Flux 0 or π in the Hubbard model on the triangular tube

Spin-½ electrons move on an infinite one-dimensional lattice with sites A, B and C in each cell. Each cell's bonds, with the far end's cell offset in brackets, are of two types:
  α (legs): A–A(1), B–B(1), C–C(1), with t = 1
  β (rungs): A–B, A–C, B–C, with t = 2
Each site has four bonds.

  H = −Σ_bonds t T_ij + Σ_sites U d_i,

with T_ij = Σ_σ (c†_iσ c_jσ + h.c.), n_i = n_i↑ + n_i↓ and d_i = n_i↑ n_i↓. Here U = 2. In a second model t has the opposite sign on B–C, in every cell. Which has the lower ground-state energy per site e, at n = 1/3, 2/3, 1, 4/3 and 5/3 electrons per site?

Bounds are rounded outwards (lower ones down, upper ones up), and a tiny safety margin can shift even round values. Gaps come from the printed numbers.

Only the product of signs around a ring matters. The mean diagonal element of the k-th power of the matrix −t_ij sums closed walks of k steps. For k = 2 to 5 it is 10, −16, 198 and −640 in the first model, and 10, 16, 198 and 640 in the second, so rings of three sites tell them apart.

Lower bounds come from Anderson's argument. In a symmetry-averaged state equivalent terms have equal means, so one cell of H − μ Σ n_i has the same mean as any cluster operator h with the same total coefficient for each type of term. That mean is at least the lowest level of h over all particle numbers. All sites are equivalent. In the second model the symmetries may change signs of c, so within a type a hopping on a reversed bond counts with a minus sign. The coefficients are optimized on the sites A0 B0 C0 A1, and then on A0 B0 C0 A1 B1 C1 A2, there with T_ij and S_i·S_j allowed on further pairs (S_i the spin at i), in 2 s a point. Sites are named by position, so B1 is site B of cell 1. Upper bounds are from matrix-product states of bond dimension up to 56. The gap between the two is given relative to the energy that the upper bound gains over uncorrelated sites, filled at random so as to minimize just the on-site terms.

For the first model at n = 1, with sites numbered from 1 as listed, the coefficients on four sites, at μ = 1.26, round to
  h = −3 T_14 − 5.19(T_12 + T_13)/2 − 0.81 T_23 + 5.45 d_1 + 0.55 d_4 − 2.92 n_1 − 1.62(n_2 + n_3)/2 + 0.76 n_4.
With 0, 1, 2, … electrons the lowest levels are about 0.00, −6.75, −12.08, −12.261, −12.262, −12.262, −12.262, −7.69, −1.56. The proved minimum gives e ≥ [−12.2621 + 1.26 × 3]/3 ≥ −2.828.

For the second, the coefficients on four sites, at μ = 0.74, round to
  h = −3 T_14 − 5.19(T_12 + T_13)/2 + 0.81 T_23 + 5.45 d_1 + 0.55 d_4 − 2.54 n_1 + 1.62(n_2 + n_3)/2 − 1.3 n_4.
The levels are about 0.00, −6.14, −10.705, −10.705, −10.705, −10.699, −10.51, −5.18, 1.56. The proved minimum gives e ≥ [−10.7046 + 0.74 × 3]/3 ≥ −2.829. A separate certificate, not shown, has less rounded coefficients, and its own minimum over all particle numbers gives −2.828.

The table's other lower bounds, including all those on 7 sites, come from separate certificates that are not shown. Unless stated otherwise, what follows uses the better lower bound in each row.
n | model | lower bound, 4 sites | lower bound, 7 sites | upper bound | uncorrelated sites | gap
1/3 | first | −1.963 | −1.846 | −1.708 | 0 | 8.1%
1/3 | second | −1.334 | −1.300 | −1.213 | 0 | 7.2%
2/3 | first | −3.031 | −2.472 | −2.469 | 0 | 0.12%
2/3 | second | −2.481 | −2.167 | −1.963 | 0 | 10%
1 | first | −2.828 | −2.219 | −2.111 | 0 | 5.1%
1 | second | −2.828 | −2.219 | −2.108 | 0 | 5.3%
4/3 | first | −1.814 | −1.500 | −1.292 | 0.667 | 11%
4/3 | second | −2.365 | −1.805 | −1.802 | 0.667 | 0.12%
5/3 | first | −0.001 | 0.033 | 0.120 | 1.333 | 7.2%
5/3 | second | −0.630 | −0.513 | −0.375 | 1.333 | 8.1%

The second energy minus the first lies, at
  n = 1/3: between −1.300 + 1.708 = 0.408 and −1.213 + 1.846 = 0.633, so the first model is lower.
  n = 2/3: between −2.167 + 2.469 = 0.302 and −1.963 + 2.472 = 0.509, so the first model is lower.
  n = 1: between −2.219 + 2.111 = −0.108 and −2.108 + 2.219 = 0.111, so these bounds do not decide. The energies are in fact equal: up to signs of c the second model reverses every t, and so does particle–hole conjugation.
  n = 4/3: between −1.805 + 1.292 = −0.513 and −1.802 + 1.500 = −0.302, so the second model is lower.
  n = 5/3: between −0.513 − 0.120 = −0.633 and −0.375 − 0.033 = −0.408, so the second model is lower.
The 4-site bounds already decide n = 1/3 and 5/3. By continuity the two energies cross between n = 2/3 and 4/3.